Choosing moments to bound the energy of [7]dendralene in the Pariser–Parr–Pople model

The molecule is C₁₄H₁₆, with the SMILES C=CC(=C)C(=C)C(=C)C(=C)C(=C)C=C. Its 14 carbons, numbered in that order, have one π orbital each, and the 13 bonds are 1–2–3–4, 5–6, 7–8, 9–10, 11–12, 13–14, 3–5, 5–7, 7–9, 9–11 and 11–13. The Hamiltonian is H = −Σ tᵢⱼhᵢⱼ + U Σ nᵢ↑nᵢ↓ + Σ Vᵢⱼ(nᵢ − 1)(nⱼ − 1), where hᵢⱼ = Σσ (c†ᵢσ cⱼσ + h.c.) hops along a bond. The hopping tᵢⱼ is 2.2 eV on 2–3, 3–5, 5–7, 7–9, 9–11 and 11–13, and 2.6 eV on the other bonds, with U = 11.13 eV. The geometry is idealized as flat, with bonds of 1.4 Å and 120° angles; 1–2–3–5, 2–3–5–7, 3–5–7–9, 5–7–9–11, 7–9–11–13 and 9–11–13–14 are trans. The last sum has each pair of atoms once. At r Å apart, Vᵢⱼ is the Mataga–Nishimoto form U/(1 + Ur/14.4) rounded to 0.01 eV, which at the shortest distances gives 5.35 eV at 1.40 Å, 3.87 eV at 2.425 Å and 3.52 eV at 2.80 Å.

E₀ is the lowest energy of this finite lattice model with 14 π electrons. Which of 10 families of constraints raise a lower bound on it most?

Bounds are rounded outwards (lower ones down, upper ones up), and in the table of candidates, shares between 1.5% and 2% are rounded down. Unless stated otherwise, gaps and percentages come from the printed numbers.

The Hückel levels are ±5.333, ±4.585, ±3.575, ±2.600, ±1.891, ±1.474 and ±1.268 eV, so 14 free electrons close a shell below a gap of 2.536 eV, at a total of −41.45 eV. With the interaction, the best determinant found, which breaks spin symmetry with |n↑ − n↓| up to 0.65, gives E₀ ≤ −21.511 eV, and a matrix-product state of bond dimension 200 gives E₀ ≤ −25.259 eV. Their difference, 3.748 eV, serves as the correlation energy.

A ground state makes the matrix ⟨A†B⟩ positive semidefinite for A, B in any list of operators, and has ⟨A†(Σnᵢ − 14)⟩ = 0, so the least ⟨H⟩ under these conditions is a lower bound. The first list has 1, cᵢσ, nᵢ, nᵢ↑nᵢ↓, cᵢ↑cᵢ↓, the spins Sᵢ and their adjoints. Averaging over spin rotations, particle–hole conjugation and the symmetry (1↔14, 2↔13, 3↔11, 4↔12, 5↔9, 6↔10) leaves 229 unknown moments, and the bound is −41.452 eV, which up to rounding is no better than dropping the interaction. No state has the optimal moments found. They make atom 2 empty, single and double with probabilities p₀ = 0.000, p₁ = 1.000 and p₂ = 0.000, for which Cauchy–Schwarz limits √(⟨h₁₂⟩² + ⟨h₂₃⟩²) to √(8p₁)(√p₀ + √p₂) = 0.00, yet they have √(1.857² + 0.731²) = 2.00.

At atom 3 the equations of motion are
  [c₃↑, H] = −2.2c₂↑ − 2.6c₄↑ − 2.2c₅↑ + 11.13n₃↓c₃↑ + φc₃↑,
  [n₃↓c₃↑, H] = 11.13n₃↓c₃↑ + φn₃↓c₃↑ − 2.2(n₃↓c₂↑ − S⁻₃c₂↓ + c†₂↓c₃↑c₃↓) − 2.6(n₃↓c₄↑ − S⁻₃c₄↓ + c†₄↓c₃↑c₃↓) − 2.2(n₃↓c₅↑ − S⁻₃c₅↓ + c†₅↓c₃↑c₃↓),
where φ = 5.35(n₂ − 1) + 5.35(n₄ − 1) + 5.35(n₅ − 1) + 3.87(n₁ − 1) + … is the potential of the other atoms.
They suggest some of these 10 candidates, each taken together with adjoints, spin-rotated images and i ↔ j:
- Hubbard operators: nᵢ↓cᵢ↑ on the 14 atoms
- spin-flip hops: c†ᵢ↑cⱼ↓ on the 13 bonds
- triplet pairs: cᵢ↑cⱼ↑ on the 13 bonds
- spin-dressed electrons: Sᶻᵢcⱼ↑ + S⁻ᵢcⱼ↓ on the 13 bonds
- pair-dressed holes: c†ⱼ↓cᵢ↑cᵢ↓ on the 13 bonds
- exchange operators: Sᵢ·Sⱼ on the 13 bonds
- assisted hops: Σσ (nᵢ,−σ − ½)c†ᵢσ cⱼσ on the 13 bonds
- distant spin dressings: Sᶻᵢcₖ↑ + S⁻ᵢcₖ↓ on the 17 pairs i, k two bonds apart
- distant pair dressings: c†ₖ↓cᵢ↑cᵢ↓ on the 17 pairs i, k two bonds apart
- three-site density matrices: ρ ⪰ 0 on the 17 connected triples

Each round tries every candidate left. The table gives the share of the remaining gap that it closes, and the best is kept. A row ends when its family is kept. Nothing tried in round 6 reaches 2%, so we stop there. Figures for sets whose bounds aren't printed use unrounded values.

candidate | round 1 | round 2 | round 3 | round 4 | round 5 | round 6
Hubbard operators | 81%
spin-flip hops | 17% | 0% | 1% | 0.1% | 0.1% | 0.2%
triplet pairs | 0% | 0% | 0% | 0% | 0% | 0%
spin-dressed electrons | 0% | 23% | 38%
pair-dressed holes | 59% | 6% | 11% | 6% | 3%
exchange operators | 0% | 0% | 1% | 0% | 0% | 0%
assisted hops | 51% | 0.3% | 6% | 1% | 0.5% | 1%
distant spin dressings | 0% | 16% | 22% | 6%
distant pair dressings | 0% | 13% | 6% | 1.6% | 1% | 1.5%
three-site density matrices | 75% | 31%

round | added | moments | largest block | seconds for the kept set | E₀ ≥ | gap/correlation energy
1 | Hubbard operators | 296 | 16 | 0.04 | −28.377 | 83%
2 | three-site density matrices | 590 | 16 | 0.2 | −27.417 | 58%
3 | spin-dressed electrons | 773 | 30 | 0.4 | −26.591 | 36%
4 | distant spin dressings | 1277 | 47 | 1 | −26.509 | 33%
5 | pair-dressed holes | 1729 | 61 | 1.8 | −26.467 | 32%

The spin-dressed electrons work together with the Hubbard operators: they raise the bound by under 0.001 eV in round 1, but by 0.729 eV in round 2. Once the Hubbard operators are in, the gain from three-site density matrices falls from 12.100 eV to 0.960 eV. Leaving one family out of the final set multiplies its gap by 1.29 (Hubbard operators), 1.78 (three-site density matrices), 1.30 (spin-dressed electrons), 1.04 (distant spin dressings) and 1.03 (pair-dressed holes).

Here are some uncertified moments of the optima found, beside the symmetry-averaged trial state's. Spin correlations are left out where the energy needn't fix them yet.

moment | round 1 | round 2 | round 5 | trial state
⟨n₁↑n₁↓⟩ | 0.118 | 0.126 | 0.131 | 0.129
⟨n₂↑n₂↓⟩ | 0.152 | 0.152 | 0.150 | 0.146
⟨n₃↑n₃↓⟩ | 0.167 | 0.159 | 0.168 | 0.160
⟨n₄↑n₄↓⟩ | 0.106 | 0.113 | 0.135 | 0.128
⟨n₅↑n₅↓⟩ | 0.163 | 0.160 | 0.170 | 0.160
⟨h₁₂⟩ | 1.607 | 1.611 | 1.656 | 1.663
⟨h₂₃⟩ | 0.813 | 0.744 | 0.658 | 0.608
⟨h₃₄⟩ | 1.470 | 1.489 | 1.570 | 1.580
⟨h₃₅⟩ | 0.742 | 0.770 | 0.653 | 0.581
⟨h₅₆⟩ | 1.487 | 1.464 | 1.560 | 1.583
⟨S₁·S₂⟩ | – | −0.473 | −0.490 | −0.502
⟨S₂·S₃⟩ | – | −0.119 | −0.081 | −0.076
⟨S₃·S₄⟩ | – | −0.456 | −0.426 | −0.454
⟨S₃·S₅⟩ | – | −0.148 | −0.073 | −0.067

The mean occupations per one-electron orbital, each rounded on its own, are:

level | round 1 | round 2 | round 5 | trial state
−5.333 | 1.978 | 1.975 | 1.951 | 1.933
−4.585 | 1.970 | 1.949 | 1.937 | 1.922
−3.575 | 1.948 | 1.935 | 1.921 | 1.904
−2.600 | 1.896 | 1.898 | 1.891 | 1.877
−1.891 | 1.814 | 1.834 | 1.861 | 1.844
−1.474 | 1.732 | 1.757 | 1.832 | 1.812
−1.268 | 1.676 | 1.691 | 1.813 | 1.787
1.268 | 0.324 | 0.309 | 0.187 | 0.213
1.474 | 0.268 | 0.243 | 0.168 | 0.188
1.891 | 0.186 | 0.166 | 0.140 | 0.156
2.600 | 0.104 | 0.102 | 0.109 | 0.123
3.575 | 0.052 | 0.065 | 0.079 | 0.096
4.585 | 0.029 | 0.051 | 0.063 | 0.078
5.333 | 0.022 | 0.025 | 0.049 | 0.067

With the multipliers checked in interval arithmetic, the families kept give −26.467 ≤ E₀ ≤ −25.259 eV.